Three-photon Rabi model with a Kerr term: third level of a sector

A doublet (σz = ±1, σ₊ = σ₋† = |↑⟩⟨↓|) couples to an untruncated oscillator a. In units of a's quantum,
H = a†a + 0.5σz + 0.02a†²a² + 0.02(a³ + a†³)(σ₊ + σ₋).
Enclose the third-lowest eigenvalue E among the states that H connects to |0,↓⟩ (no quanta).

Bounds are rounded outwards (lower ones down, upper ones up). Gaps and percentage errors come from the printed numbers.

a³σ₊ annihilates |0,↓⟩, and a†³σ₊ and a†³σ₋ alternately generate |0,↓⟩, |3,↑⟩, |6,↓⟩, |9,↑⟩, |12,↓⟩, …. In this chain d(n) = ⟨n|H|n⟩ and β(n) = ⟨n−1|H|n⟩², counting sites from 0.
|6j,↓⟩: d(2j) = 6j − 0.5 + 0.02(6j)(6j−1) = 0.72j² + 5.88j − 0.5, β(2j) = 0.0004(6j)(6j−1)(6j−2).
|6j+3,↑⟩: d(2j+1) = (6j+3) + 0.5 + 0.02(6j+3)(6j+2) = 0.72j² + 6.6j + 3.62, β(2j+1) = 0.0004(6j+3)(6j+2)(6j+1).
Thus d = −0.5, 3.62, 6.1, 10.94, 14.14, 19.7, 23.62, 29.9, … and β = 0, 0.0024, 0.048, 0.2016, 0.528, 1.092, 1.9584, 3.192, ….

For any weight q > 0, a link can lower the energy by at most qψ(n)² + (β/q)ψ(n−1)², by a completed square. So H ≥ diag R, with R(n) = d(n) − q(n) − β(n+1)/q(n+1) and q(0) = 0. For the tail, q(2j) = 0.02(6j)(6j−1) and q(2j+1) = 0.02(6j+3)(6j+2) give
R(2j) = 0.72j² + 5.88j − 0.5 − 0.02(6j)(6j−1) − 0.02(6j+1) = 5.88j − 0.52,
R(2j+1) = 0.72j² + 6.6j + 3.62 − 0.02(6j+3)(6j+2) − 0.02(6j+4) = 5.88j + 3.42.
Beyond site 5, R(n) ≥ R(6) = 17.12 ≥ x = 6.076, so there the pivots of H − x, eliminated inwards by p(n) = d(n) − x − β(n+1)/p(n+1), are at least q(n). From q(6) = 6.12, rounding down:
p(5): 13.624 − 1.9584/6.12 → 13.304
p(4): 8.064 − 1.092/13.304 → 7.981
p(3): 4.864 − 0.528/7.981 → 4.797
p(2): 0.024 − 0.2016/4.797 → −0.019
p(1): −2.456 + 0.048/0.019 → 0.07
p(0): −6.576 − 0.0024/0.07 → −6.611
With two negative pivots, Sylvester's law of inertia allows at most two levels below x, so E ≥ 6.076.

Cutting the chain after site 5 can only raise each level (Ritz). At x = 6.078, rounding up:
p(5): 13.622 → 13.622
p(4): 8.062 − 1.092/13.622 → 7.982
p(3): 4.862 − 0.528/7.982 → 4.796
p(2): 0.022 − 0.2016/4.796 → −0.02
p(1): −2.458 + 0.048/0.02 → −0.058
p(0): −6.578 + 0.0024/0.058 → −6.536
Three are negative, so E < 6.078.

Likewise, with more digits and enough sites to converge, for levels 1 to 4:
level | uncoupled | lower | upper
1 | −0.5 | −0.5006 | −0.5005
2 | 3.62 | 3.6011 | 3.6012
3 | 6.1 | 6.0775 | 6.0776
4 | 10.94 | 10.8176 | 10.8177
Levels 2 and 3 stay at least 2.47 apart.

Levels 2 to 4 have the mean spacing D ≈ 3.61. Each row is a separate certificate, whose pivots keep more digits than the worked ones.
last site kept | lower (pivots) | upper (chain cut there) | gap/D | time
2 | 5.98 | 6.12 | 0.039 | 4 ms
3 | 6.0763 | 6.0781 | 5.0e-4 | 4 ms
4 | 6.077489 | 6.077509 | 5.5e-6 | 5 ms
5 | 6.07750283 | 6.07750297 | 3.9e-8 | 6 ms
6 | 6.0775029200 | 6.0775029211 | 3.0e-10 | 5 ms

The uncertified eigenvector's largest weight is 98% on |6,↓⟩, with ⟨a†a⟩ ≈ 6.00 and ⟨σz⟩ ≈ −0.967. Second-order perturbation theory about site 2 gives 6.1 + 0.048/2.48 − 0.2016/4.84 ≈ 6.07770, which is too high by 0.0055% of D.